The best order of 5 unequal ions in a linear harmonic trap

5 classical particles move on the x axis: 2 of kind A (charge q = 1, trap energy 0.5x²), 2 of kind B (charge q = 6, trap energy 0.5x²) and 1 of kind C (charge q = 9, trap energy 0.5x²). A pair at distance r adds qq′/r. Find the order in the ground state, and enclose its energy E₀.

Bounds, including the cost of other orders, are rounded outwards (lower ones down, upper ones up), and the closest rival's energy down and its slack up. Percentages come from the printed bounds.

Clusters first. Write each trap energy as kx²/2. The k total 5, so Lagrange's identity bounds the trap energy below by Σ_pairs kk′r²/10, and each pair can be minimized alone.
pair | number | energy | best r | minimum
AA | 1 | (1/10)r² + 1/r | 1.71 | 0.8772
AB | 4 | (1/10)r² + 6/r | 3.107 | 2.8965
AC | 2 | (1/10)r² + 9/r | 3.557 | 3.7954
BB | 1 | (1/10)r² + 36/r | 5.646 | 9.5639
BC | 2 | (1/10)r² + 54/r | 6.463 | 12.5323
So E₀ ≥ 54.68. The sum of a triple's three such pair energies has the minimum (certified as below) AAB 6.980 (×2), AAC 8.779 (×1), BAB 15.390 (×2), BAC 19.228 (×4), BBC 37.968 (×1). Each pair lies in 3 triples, and dividing the total by 3 gives E₀ ≥ 56.13. The 5 clusters of 4, divided by 3, give 58.89.

In a fixed order each pair energy is convex in x′ − x, so it lies above its tangent at trial positions, a constant force qq′/r². The particles then decouple. With G the net force on one from the others, minimizing kx²/2 − Gx gives E ≥ E_trial − Σ (kx − G)²/(2k) for that whole order. Take BBAAC at −4.6, −1.3, 0.4, 1.3, 4.2. For each later particle, a row gives the distance, the pair energy and the force on that particle.
B₁ | 3.3, 10.9091, 3.306 | 5, 1.2, 0.24 | 5.9, 1.0169, 0.172 | 8.8, 6.1364, 0.697
B₂ | 1.7, 3.5294, 2.076 | 2.6, 2.3077, 0.888 | 5.5, 9.8182, 1.785
A₃ | 0.9, 1.1111, 1.235 | 3.8, 2.3684, 0.623
A₄ | 2.9, 3.1034, 1.07
particle | G | kx | slack
B₁ | −4.415 | −4.6 | 0.017
B₂ | −1.443 | −1.3 | 0.010
A₃ | 0.458 | 0.4 | 0.0017
A₄ | 1.225 | 1.3 | 0.0028
C₅ | 4.175 | 4.2 | 0.00031
The rows' pair energies sum to 19.2624 + 15.6553 + 3.4795 + 3.1034, and the trap adds 21.1700. The minimum for BBAAC is therefore in [62.638, 62.671].

trial for BBAAC | lower | upper | gap/E₀
equal spacing 2.2 from −4.4, matched to the equilibrium | 29 | 68 | 62%
equilibrium rounded to 0.1 | 62.638 | 62.671 | 0.053%
equilibrium rounded to 0.01 | 62.66429 | 62.66481 | 0.00083%
equilibrium rounded to 0.001 | 62.6647326 | 62.6647373 | 7.5×10⁻⁶%
Measured from the final upper bound, the cluster bounds leave 13%, 10% and 6.0%.

The closest rival, BAABC, taken at −3.8, −1.5, −0.6, 1, 4.9, has the unbalanced forces −0.196, 0.22, −0.221, 0.316, −0.119, so it can't go below its energy less its slack, 63.370 − 0.125 = 63.245. Certifying all 16 orders (up to reflection) at their equilibria, in interval arithmetic, took 0.02 s.
rank | order | spacings | E, at least
1 | BBAAC | 3.24, 1.71, 0.88, 2.91 | 62.6647363
2 | BAABC | 2.38, 0.86, 1.64, 3.85 | 63.354
3 | BABAC | 2.44, 1.58, 1.64, 2.99 | 63.95
4 | BAACB | 2.43, 0.88, 1.96, 3.62 | 66.62
5 | BACAB | 2.52, 1.87, 1.87, 2.52 | 68.04
6 | ABABC | 1.37, 1.86, 1.74, 3.81 | 70.05
7 | ABBAC | 1.32, 2.76, 1.59, 2.99 | 71.42
8 | ACABB | 1.57, 2.24, 1.84, 3.19 | 72.19
9 | ABACB | 1.35, 1.90, 2.08, 3.57 | 73.66
10 | AABBC | 0.80, 1.31, 2.75, 3.77 | 73.97
11 | ACBAB | 1.52, 3.23, 1.52, 2.43 | 74.52
12 | ABCAB | 1.30, 3.13, 1.80, 2.51 | 76.13
13 | AACBB | 0.81, 1.53, 3.20, 3.13 | 77.53
14 | AABCB | 0.79, 1.29, 3.15, 3.51 | 77.91
15 | ABBCA | 1.28, 2.70, 3.20, 1.49 | 82.59
16 | ABCBA | 1.27, 3.07, 3.07, 1.27 | 84.63
The first equilibrium's energy is at most 62.6647364. So 62.6647363 ≤ E₀ ≤ 62.6647364, and the ground state is BBAAC. Any inequivalent order costs at least 0.68 more, about 1.1% of E₀.